Ground state of 4 particles with the image-screened repulsion 1/r − 1/√(r² + 1) in a 2D harmonic trap

4 identical classical particles move in 2 dimensions, each with the energy U = ρ²/2 at distance ρ from the centre. Each of the 6 pairs adds v = 1/r − 1/√(r² + 1), with r the straight-line distance. Enclose the lowest energy E₀ over all configurations.

Bounds are rounded outwards (lower ones down, upper ones up). Gaps come from the printed bounds.

The tangent in r² at r = 1.28 gives v ≥ 0.36507 − 0.12175r² (rounded outwards). As Σ_pairs r² ≤ 4 Σρ², each particle is left with U − 0.487ρ² ≥ 0, and E₀ ≥ 2.190. A regular 4-gon at ρ = 0.8 has the distances 1.131, 1.6. Unrounded, they give v = 0.221617, 0.0950011, with U = 0.32, so E₀ ≤ 2.35648.

The best of 600 numerical descents (4 mirror lines), with its particles grouped by ρ, and with distances and energies from the unrounded positions:
particles | ρ | azimuths φ (°) | nearest r | ΣU | Σv within
4 | 0.798 | 0 90 180 270 | 1.129 | 1.274045 | 1.082399
The total, verified and rounded up, gives E₀ ≤ 2.35645.

Let K(x, x′) = Σ_m K_m(ρ, ρ′) cos m(φ − φ′). If each K_m is a positive semidefinite form in a few functions of ρ, then Σ_ij K, with i = j included, is a sum of squares. Subtracting it and sharing the one-body terms among the pairs gives E₀ ≥ 6 min [v − 2K(x, x′) + W(x) + W(x′)] with W = [U − K(x, x)]/3. With functions adapted to the trial configuration above, a semidefinite program picks K at sampled positions, and the minimum is then bounded rigorously on small cells, and far out by the growth of U. Its dual, the relaxed optimum, is a pair distribution that no configuration need have. The table gives its (uncertified) particle count and mean ρ. Gaps are relative to 4a|v′(a)| = 2.05, with a = 1.13 the median nearest distance.
functions for m = 0, 1, … | relaxed optimum | lower bound | gap | seconds
2 1 | 4 at 0.78 | 2.222 | 6.6% | 4.2
3 1 1 | 4 at 0.75 | 2.3032 | 2.6% | 4.2
4 2 2 1 1 | 4 at 0.8 | 2.35630 | 0.0073% | 4.5

A harmonic costs nothing on a thin ring where its own sum vanishes. On the trial's largest row, the unrounded angles give Σ_ij cos m(φ − φ′) = 0, 0, 0, 16 for m = 1 to 4. Most of the best kernel's gap of 0.00015 is lost in passing from sampled positions to whole cells.

In all, 2.35630 ≤ E₀ ≤ 2.35645, a gap of 0.0073% against the tangent's 8.1%.